Pairing of 22 active electrons in shells of a cubic grain: quasi-spin bounds

Above 15 frozen levels, the model keeps three levels at ε = 0, 3, 4 (in model units), with room for Ω = 6, 6, 3 time-reversed pairs. All 22 electrons are paired (seniority 0). With p_j pairs in level j, and S₊ = Σ S_j₊ creating a pair in any state,
H = 6 p₂ + 8 p₃ − G S₊S₋, G = 1.5.
Bound the lowest energy E in this sector.

Bounds are rounded outwards (lower ones down, upper ones up), and the terms that go into them to the safe side. Gaps come from the printed numbers, unless stated otherwise.

The levels are quasi-spins 3, 3, 3/2, with S_j₊S_j₋ = p_j(Ω_j − p_j + 1). The Fermi sea p = (6, 5, 0) gives E ≤ 30 − 1.5·(6·1 + 5·2) = 6. The total quasi-spin is ≤ 15/2, so its Casimir gives S₊S₋ ≤ 11·5 = 55 and E ≥ 30 − 1.5·55 = −52.5. The state φ that attains 55 fills each level to 11/15, and has energy (11/15)·60 − 82.5 ≤ −38.5.

Cauchy–Schwarz. Here the hole ordering S₊S₋ = S₋S₊ + 7 does better. With weights w = 0.33, 0.43, 0.24 of sum 1, S₋S₊ ≤ Σ S_j₋S_j₊/w_j, so H ≥ Σ f_j(p_j) − 10.5 with convex f_j:
f₁ = −(1.5/0.33)(p + 1)(6 − p), increments −18.2, −9.1, 0, 9.1, 18.2, 27.3
f₂ = 6 p − (1.5/0.43)(p + 1)(6 − p), increments −8.0, −1.0, 6.0, 13.0, 20.0, 26.9
f₃ = 8 p − (1.5/0.24)(p + 1)(3 − p), increments 1.8, 14.3, 26.8
The 11 smallest increments end at 18.2 (next: 20.0) and give p = (5, 4, 2), so E ≥ −27.28 − 10.89 − 2.75 − 10.5 ≥ −51.5.

Pair vibrations (RPA). Close the lowest two levels, with twelve pairs and energy 36. Let b = S_j₋/√Ω_j above and S_j₊/√Ω_j below. Then b†b is at most the number of excitations and [b, b†] ≤ 1, so Bogoliubov's sum of squares for true bosons, if stable, still bounds H from below. Give the bosons the coupling 0.1, and bound the other 1.4 of G by the Casimir. The modes solve
6/z + 6/(z − 6) + 3/(8 − z) = 1/0.1.
At z = 6.96 the left side is at most 0.863 + 6.250 + 2.885 < 1/0.1, so this chemical potential is stable, and the roots below that are ≤ 0.57 and 6.96. Their shifts from the closed levels give the zero-point energy, and the missing pair counts at the chemical potential, so E ≥ 36 − 6.96 − (0.57 − 0) − (6.96 − 6) − 1.4·55 ≥ −49.5.

Two-level pieces. Write H as a sum of two pieces, each with one step of the spectrum and a share of G, so that E is at least the sum of their minima. With q pairs above level k, a piece is tridiagonal in q, for two quasi-spins that Perron–Frobenius makes maximal.
k | piece | quasi-spins | q | lowest ≥
1 | 6 q − 1.14 S₊S₋ | 3, 9/2 | 5 to 9 | −24.616
2 | 2 q − 0.36 S₊S₋ | 6, 3/2 | 0 to 3 | −15.815
Piece 1 has diagonal (−5.34, −2.76, 4.38, 16.08, 32.34) and off-diagonal −1.14·(12, √210, √192, √108). Shifted by 24.616, its pivots are 19.3, 12.1, 6.53, 2.48, 0.33 > 0.
Piece 2 has diagonal (−7.92, −9.88, −10.4, −9.48) and off-diagonal −0.36·(√66, √120, √108). Shifted by 15.815, its pivots are 7.90, 4.85, 2.21, 1.9×10⁻⁵ > 0.
Summing both, E ≥ −40.431.

Barta. No off-diagonal element of H is positive, so E is at least the least local energy Hψ/ψ of any ψ > 0. With the amplitude Π x_j^p_j on each placement of the 11 pairs, Hψ/ψ = Σ 2ε_j p_j − G[11 + (Σ p_j/x_j)(Σ (Ω_j − p_j) x_j)]. For x = 1, 0.778, 0.704, the five lowest of the 14 fillings p and the highest are
(6, 2, 3): 36 − 1.5·(11 + 12.8321·3.112) ≥ −40.401
(6, 5, 0): 30 − 1.5·(11 + 12.42674·2.89) ≥ −40.370
(6, 3, 2): 34 − 1.5·(11 + 12.697·3.038) ≥ −40.361
(6, 4, 1): 32 − 1.5·(11 + 12.56185·2.964) ≥ −40.350
(2, 6, 3): 60 − 1.5·(11 + 13.9735·4) ≥ −40.341
(4, 6, 1): 44 − 1.5·(11 + 13.1326·3.408) ≥ −39.634
So E ≥ −40.401.

The projected BCS state (S₁₊ + 0.77 S₂₊ + 0.7 S₃₊)¹¹|0⟩/11! has a squared norm of about 32.6, the t¹¹ coefficient of (1 + t)⁶ (1 + 0.5929 t)⁶ (1 + 0.49 t)³. It has ⟨p⟩ ≈ 4.82, 4.21, 1.97 and, from unrounded values, Σ 2ε_j⟨p_j⟩ ≤ 40.9947 and ⟨S₊S₋⟩ ≥ 54.01165, so E ≤ 40.9947 − 1.5·54.01165 ≤ −40.022. Barta's least and greatest local energies Hψ/ψ for a converged ψ > 0 (14 components, 9 ms) give −40.024 ≤ E ≤ −40.023, with ⟨p⟩ ≈ 4.82, 4.21, 1.97. That upper bound is a gain of 46.023 on the sea, of which this projected state misses 0.0022%.

The column G = 1.5 gives the gap from each lower bound above to −40.023, as a share of that gain. The other two use their own gains, and retuned, unrounded bounds.
method | G = 0.375 | G = 1.5 | G = 6 | time
Casimir | 150% | 27% | 6.2% | <1 ms
Cauchy–Schwarz | 34% | 25% | 18% | 30 ms
bosons | 90% | 21% | 4.8% | 40 ms
two-level pieces | 22% | 0.89% | 0.045% | 9 ms
Barta | 11% | 0.82% | 0.046% | 10 ms